Forces and potentials from energy bounds for ¹Σ⁺ and ³Σ⁺ in BeHeH⁵⁺ (line with spacings R and 3R/2, R = 1 bohr)

Two electrons move in the continuum around fixed nuclei: He, Be and H lie on a line in that order, with spacings R and 3R/2, where R = 1. In atomic units Ĥ = h₁ + h₂ + 1/r₁₂, with h = −∇²/2 − 2/r_He − 4/r_Be − 1/r_H. Energies omit the nuclear repulsion, 8/1 + 4/1.5 + 2/2.5 ≈ 11.467. The point group is C∞v, of whose rotations about the z axis only multiples of 45° are used to sort the states. In each of the sectors ¹Σ⁺ (totally symmetric) and ³Σ⁺, the levels are E₀ ≤ E₁ ≤ …, with each multiplet counted once. What does an enclosure of E₀ prove about the exact state?

Bounds are rounded outwards (lower ones and ρ down, upper ones up), and the factor 2λ + 2c − s is rounded up. Relative widths come from the printed numbers.

Certified lower bounds on the levels of h include −10.704 (1σ), −5.833 (2σ), −4.085 (3σ) and −2.968 (4σ). Their sums bound the levels of Ĥ, as the repulsion is positive. Bazley's projection, 1/r₁₂ ≥ (Q r₁₂ Q)⁻¹ with Q spanned by the pairs of 37 orbitals, restores part of it:

sector | some low configurations without repulsion | Bazley's E₀ ≥ | Bazley's E₁ ≥
¹Σ⁺ | (1σ)² −21.408, 1σ 2σ −16.537, 1σ 3σ −14.789 | −19.301 | −15.402
³Σ⁺ | 1σ 2σ −16.537, 1σ 3σ −14.789, 1σ 4σ −13.672 | −15.576 | −13.981

A normalized ψ of K correlated Gaussians has λ = ⟨Ĥ⟩ and r = (Ĥ − λ)ψ. Even with half its kinetic energy, h is certified to stay above −20. So with T the electrons' kinetic energy and any s > 0, Ĥ + c ≥ (T + s)/2 for c = 40 + s/2. Given ρ ≤ E₁ and μ ≥ ⟨r|(Ĥ + c)⁻¹|r⟩, the weighted Temple inequality bounds λ − E₀ by ε = μ(ρ + c)/(ρ − λ). Where Bazley's bound on E₀ is closer, ε is the distance to that. The part χ of ψ orthogonal to the exact state lies above ρ and has ⟨χ|Ĥ − E₀|χ⟩ ≤ ε, so ‖χ‖² ≤ b = ε/(ρ − λ) and ⟨χ|T|χ⟩ ≤ τ = 2ε + (2λ + 2c − s)b. By hydrogen's inequality ⟨χ|1/r|χ⟩ ≤ ‖χ‖‖∇χ‖, its 1/r₁₂ is at most √(bτ), and its Σ1/r over both electrons twice that. For an operator A ≥ 0, √⟨A⟩ obeys the triangle inequality, so the exact mean lies between the two values (√⟨ψ|A|ψ⟩ ± √⟨χ|A|χ⟩)², once the larger is divided by 1 − b. Each step is rounded outwards, with μ covering the rounding of λ, and each ± has one more unit in its last digit for the rounding of the root before it.

¹Σ⁺ has ρ = −15.402, s = 10 and c = 45. Some smaller bases give:

K | λ | μ | ε | b | τ | √(T in ψ) ± √τ | exact T
32 | −19.0895 | 0.00168 | 0.0135 | 0.00367 | 0.181 | 3.669 ± 0.427 | [10.5, 16.9]
64 | −19.09016 | 0.000160 | 0.00129 | 0.000350 | 0.0173 | 3.669 ± 0.133 | [12.5, 14.5]
128 | −19.090221 | 1.26×10⁻⁵ | 0.000102 | 2.77×10⁻⁵ | 0.00137 | 3.6691 ± 0.0372 | [13.19, 13.74]

At K = 256 (29 s), λ = −19.0902256 and μ = 1.65×10⁻⁶. Rounding up, ε = 0.0000133, b = 0.0000133/3.6882256 = 3.61×10⁻⁶, τ = 2·0.0000133 + 41.82·3.61×10⁻⁶ = 0.000178 and √(bτ) = 2.54×10⁻⁵.

A | mean in ψ | its root ± √(bound in χ) | exact mean | relative width
T | 13.46260 | 3.6691 ± 0.0135 | [13.36, 13.57] | 1.6%
1/r₁₂ | 2.151250 | 1.46671 ± 0.00505 | [2.136, 2.167] | 1.4%
Σ1/r_He | 2.163617 | 1.47092 ± 0.00714 | [2.142, 2.185] | 2.0%
Σ1/r_Be | 7.269955 | 2.69629 ± 0.00714 | [7.231, 7.309] | 1.1%
Σ1/r_H | 1.297027 | 1.13887 ± 0.00714 | [1.280, 1.314] | 2.6%

³Σ⁺ has ρ = −13.981, s = 10 and c = 45. Some smaller bases give:

K | λ | μ | ε | b | τ | √(T in ψ) ± √τ | exact T
32 | −15.5451 | 0.00423 | 0.0309 | 0.0198 | 1.04 | 3.42 ± 1.03 | [5, 21]
64 | −15.54690 | 0.000463 | 0.00918 | 0.00587 | 0.306 | 3.416 ± 0.555 | [8.1, 15.9]
128 | −15.547085 | 3.89×10⁻⁵ | 0.000771 | 0.000493 | 0.0257 | 3.416 ± 0.162 | [10.5, 12.9]

At K = 256 (30 s), λ = −15.5470993 and μ = 4.87×10⁻⁶. Rounding up, ε = 0.0000965, b = 0.0000965/1.5660993 = 6.17×10⁻⁵, τ = 2·0.0000965 + 48.91·6.17×10⁻⁵ = 0.00322 and √(bτ) = 0.000446.

A | mean in ψ | its root ± √(bound in χ) | exact mean | relative width
T | 11.66846 | 3.4159 ± 0.0569 | [11.28, 12.07] | 6.8%
1/r₁₂ | 0.96069 | 0.9801 ± 0.0213 | [0.919, 1.003] | 8.7%
Σ1/r_He | 3.30793 | 1.8188 ± 0.0300 | [3.19, 3.42] | 7.0%
Σ1/r_Be | 5.11361 | 2.2613 ± 0.0300 | [4.97, 5.26] | 5.7%
Σ1/r_H | 1.10595 | 1.0516 ± 0.0300 | [1.04, 1.17] | 12%

The total energy E is E₀ ∈ [λ − ε, λ] plus the centres' own [11.4666, 11.4667]. The virial theorem gives the force on a uniform stretch, −R dE/dR = E + ⟨T⟩:

state | E | E + ⟨T⟩ | dE/dR | the frame tends to
¹Σ⁺ | [−7.6237, −7.6235] | [5.7363, 5.9465] | [−5.95, −5.73] | expand
³Σ⁺ | [−4.0806, −4.0803] | [7.1994, 7.9897] | [−7.99, −7.19] | expand

The exact means are ordered as follows.
T: ³Σ⁺ < ¹Σ⁺
1/r₁₂: ³Σ⁺ < ¹Σ⁺
Σ1/r_He: ¹Σ⁺ < ³Σ⁺
Σ1/r_Be: ³Σ⁺ < ¹Σ⁺
Σ1/r_H: ³Σ⁺ < ¹Σ⁺